Free energy of the spin-½ anisotropic XY ferromagnet in a field on the PtS net at T = 4

The infinite PtS net has sites A, B, C and D in each cell (x,y,z). The bonds are A–B, A–B(−1,0,0), A–D(0,0,−1), A–D(−1,0,−1), B–C, B–C(0,−1,0), C–D, C–D(0,1,0) and their translates, where a bare letter means cell 0. Each site has Pauli matrices X, Y, Z, and H is the sum of −2 XᵢXⱼ − YᵢYⱼ over bonds and −Zᵢ over sites. Bound f = −T ln tr e^(−H/T) per site.

Bounds are rounded outwards (lower ones down, upper ones up). Gaps and their scale Δ come from the printed numbers, and Δ is rounded up.

Cover the lattice with copies of a tile of N sites. The product of their Gibbs states gives Nf ≤ −T ln tr e^(−H_tile/T) + ⟨cut bonds⟩ (Gibbs–Bogoliubov). For a lower bound, put bonds related by H's symmetries in one class, and divide each coupling in the tile by the share of its class that the tiles keep. H is then the mean of that tiling's symmetric images, and as f is concave in H, Nf is at least the scaled tile's free energy.

The tile 1 = A, 2 = B, 3 = C, 4 = D has these levels.
even number of ↓: the characteristic polynomial has the factor E⁶ − 67E⁴ + 851E² − 81, and the levels are −7.072, −4.109, −3, −0.310, 0.310, 3, 4.109, 7.072
odd number of ↓: −7.246, −3.936, −2.827, −0.136, 0.136, 2.827, 3.936, 7.246
With them unrounded, the trace is e^(1.81) + e^(1.77) + e^(1.03) + e^(0.98) + e^(3/4) + … ≈ 27.63, and the cut bonds average zero, so f ≤ −3.3189. Scaling 1–2, 2–3, 3–4 by 8/3 makes the trace e^(4.643) + e^(4.224) + e^(2.42) + e^(2) + e^(1.81) + … ≈ 206.47, so f ≥ −5.3302.

These are the bounds from the most compact tiles found, with times that leave out that search.
N | bonds kept | f ≥ | f ≤ | time
4 | 3 of 8 | −5.3302 | −3.3189 | 0.01 s
8 | 9 of 16 | −4.8796 | −3.5626 | 0.04 s

Now order the sites by z, then y, then x, then letter. Give each a shield, a few earlier sites, and let h be its bonds to earlier sites plus its field. By strong subadditivity, f is at least the mean over sites of ⟨h⟩ − T[S(site and shield) − S(shield)]. Each term alone is at least −T ln λmax(R), where R is e^(−h/T) traced over the site.
A has the earlier neighbours B(−1,0,0), D(0,0,−1), D(−1,0,−1), and R has eigenvalues 2.371 (×2), 2.414 (×2), 2.759, 2.865, 5.110, 5.130. Its shield then grows by C(0,−1,0).
B has the earlier neighbours A, C(0,−1,0), and R has eigenvalues 2.063, 2.340, 3.185, 3.462. Its shield then grows by D(1,0,−1), D(0,0,−1).
C has the earlier neighbour B, and R has eigenvalues 2.371, 2.414. Its shield then grows by C(0,−1,0), D(0,1,−1), D(−1,0,0).
D has the earlier neighbours C, C(0,−1,0), and R has eigenvalues 2.063, 2.340, 3.185, 3.462. Its shield then grows by D(−1,0,0), C(1,−1,0).
So −ln(5.130 × 3.462 × 2.414 × 3.462) gives f ≥ −5.01. The Markov entropy decomposition instead minimizes that mean over density matrices that agree wherever their images under H's symmetries overlap, with shields grown to k sites. Its gap to the best tiling's f ≤ −3.5626 is given relative to Δ = 1.63, the most that the best lower bound lets f lie below −T ln 2.
k | unknown averages | f ≥ | gap/Δ | time
1 | 73 | −4.6840 | 69% | 0.2 s
2 | 73 | −4.5810 | 62% | 0.1 s
3 | 202 | −4.5160 | 58% | 0.3 s
4 | 912 | −4.4018 | 51% | 3 s

These are some uncertified averages in the density matrices that attain those bounds.
average | k = 1 | k = 2 | k = 4
⟨XX⟩ on A, B | 0.723 | 0.716 | 0.739
⟨YY⟩ on A, B | 0.151 | 0.158 | 0.131
⟨Z⟩ on A | 0.123 | 0.130 | 0.129
⟨Z⟩ on B | 0.127 | 0.124 | 0.124
⟨XX⟩ on B(−1,0,0), D(0,0,−1) | 0.917 | 0.911 | 0.737
⟨XX⟩ on B(−1,0,0), D(−1,0,−1) | 0.917 | 0.911 | 0.662
⟨XX⟩ on D(0,0,−1), D(−1,0,−1) | 0.917 | 0.911 | 0.707
⟨XX⟩ on A, C(0,−1,0) | 0.930 | 0.923 | 0.760
⟨XX⟩ on C, C(0,−1,0) | 0.930 | 0.629 | 0.650

With translations as the only lattice symmetry, k = 3 gives −4.5674. For comparison, the high-temperature series −T ln 2 − (11/2)T⁻¹ + (85/12)T⁻³ is no bound. It is set beside the bounds on f here.
T | k = 3 ≥ | tiles ≤ | series
16 | −11.518 | −11.296 | −11.432
8 | −6.421 | −5.954 | −6.219
4 | −4.516 | −3.562 | −4.037
2 | −4.212 | −2.742 | −3.251
1 | −4.234 | −2.556 | 0.890